A rotating quantum dot: 3 spin-polarized electrons with angular momentum 8 at coupling 2

In the 2D continuum and in oscillator units, 3 spin-polarized electrons have H = Σ (pᵢ² + rᵢ²)/2 + Σ 2/rᵢⱼ, with three pairs. Bound the lowest energy E with total angular momentum 8.

Final and intermediate bounds are rounded outwards (lower ones down, upper ones up), with their coefficients rounded in the safe direction. Gaps come from the printed bounds.

1. No repulsion. Angular momentum 8 takes at least 8 quanta, so E ≥ 8 + 3 = 11.

2. A tangent. 1/r is convex in r², so 1/r ≥ 3/(2d) − r²/(2d³) for any d > 0, which leaves a solvable oscillator. The sum of rᵢⱼ² is the particle number times the sum of squared distances from the centre of mass, so only the relative modes soften, to a frequency Ω. Here Ω² = 1 − 6/d³ and the constant is 9/d. The 8 quanta cost 1 each in the centre of mass and Ω < 1 otherwise, so with zero-point motion the oscillators give at least 1 + 10Ω. At and near the optimized d:
d = 3: Ω = √(1 − 6/3³) ≥ 0.8819 and E ≥ 1 + 10·0.8819 + 9/3 = 12.819
d = 3.3: Ω = √(1 − 6/3.3³) ≥ 0.9127 and E ≥ 1 + 10·0.9127 + 9/3.3 ≥ 12.854
d = 4.1: Ω = √(1 − 6/4.1³) ≥ 0.9554 and E ≥ 1 + 10·0.9554 + 9/4.1 ≥ 12.749

3. The hyperradius. With ρ² = Σ rᵢⱼ²/3, convexity bounds the repulsion by g/ρ, where g = 2·3^(3/2)/√3 = 6. States with exactly 8 quanta have densities ρʲexp(−ρ²) with j ≤ 19, so ⟨ρ⟩ ≤ Γ(21/2)/Γ(10) ≤ 3.1231, and the others lie at least 2 higher. By Bazley's projection, E ≥ 11 + min(6/3.1231, 2) ≥ 12.921.

4. A determinant. Fill the unit oscillator's orbitals, labelled by right and left circular quanta: (1,0) (3,0) (4,0) for all spins parallel. The pair distribution follows from the form factors ⟨a|e^(ik·r)|b⟩, quoted without e^(−x/2), where x = k²/2. Each mode contributes the Laguerre polynomial Lₙ(y) on the diagonal, and the squared modulus (m!/n!)y^(n−m)[Lₘ^(n−m)(y)]² between m < n quanta, with y = x/2. The squared form factors between different orbitals are 3x²/8 − x³/8 + x⁴/96 for (1,0)(3,0); x³/12 − x⁴/48 + x⁵/768 for (1,0)(4,0); 2x − 3x² + 13x³/8 − 19x⁴/48 + 3x⁵/64 − x⁶/384 + x⁷/18432 for (3,0)(4,0).
The diagonal form factors sum to 3 − 4x + 9x²/8 − 5x³/48 + x⁴/384, whose square is 9 − 24x + 91x²/4 − 77x³/8 + 203x⁴/96 − 49x⁵/192 + 77x⁶/4608 − 5x⁷/9216 + x⁸/147456.
Exchange removes the sum of all squared moduli, 3 − 4x + 7x²/2 − 7x³/6 + 7x⁴/24 − 7x⁵/128 + 7x⁶/1152 − x⁷/3072 + x⁸/147456.
Halving the rest, Σ⟨e^(ik·rᵢⱼ)⟩ = (3 − 10x + 77x²/8 − 203x³/48 + 175x⁴/192 − 77x⁵/768 + 49x⁶/9216 − x⁷/9216)e^(−x). By Fourier transformation, xʲe^(−x) adds to ⟨rˢ⟩ the Gaussian's value times (−s/2)(1 − s/2)…(j − 1 − s/2).
In Σ⟨1/rᵢⱼ⟩ the powers of x count as 1, 1/2, 3/4, 15/8, … times √(π/2), which gives (3 − 5 + 231/32 − 1015/128 + 6125/1024 − 24255/8192 + 56595/65536 − 15015/131072)·√(π/2) ≤ 1.3269.
Its centre of mass isn't in the ground state, so the determinant is kept whole, with the oscillator energy 11, half of it kinetic.

5. The upper bound. Stretching that state by t gives ⟨H⟩ ≤ 11/(2t²) + 11t²/2 + 2.6538/t. At t = 1.06, E ≤ 13.579.

Result: 12.921 ≤ E ≤ 13.579. Relative to the trial energy's rise above step 1, 2.579, the gaps are 28.1% (tangent) and 25.5% (hyperradius).

The single tangent and the same determinant at other couplings, with gaps relative to the upper bound's rise above 11:
Coupling 0.4: 11.3776 ≤ 1 + 10·√(1 − 1.2/3.2³) + 1.8/3.2 ≤ E ≤ (11/2)(1.01² + 1/1.01²) + 0.53076/1.01 ≤ 11.5277, a gap of 28.4%
Coupling 1.2: 12.1226 ≤ 1 + 10·√(1 − 3.6/3.25³) + 5.4/3.25 ≤ E ≤ (11/2)(1.036² + 1/1.036²) + 1.59228/1.036 ≤ 12.5645, a gap of 28.2%
Coupling 3: 13.7513 ≤ 1 + 10·√(1 − 9/3.4³) + 13.5/3.4 ≤ E ≤ (11/2)(1.09² + 1/1.09²) + 3.9807/1.09 ≤ 14.8159, a gap of 27.9%
Coupling 5: 15.491 ≤ 1 + 10·√(1 − 15/3.5³) + 22.5/3.5 ≤ E ≤ (11/2)(1.14² + 1/1.14²) + 6.6345/1.14 ≤ 17.200, a gap of 27.6%
Coupling 10: 19.574 ≤ 1 + 10·√(1 − 30/3.8³) + 45/3.8 ≤ E ≤ (11/2)(1.26² + 1/1.26²) + 13.269/1.26 ≤ 22.728, a gap of 26.9%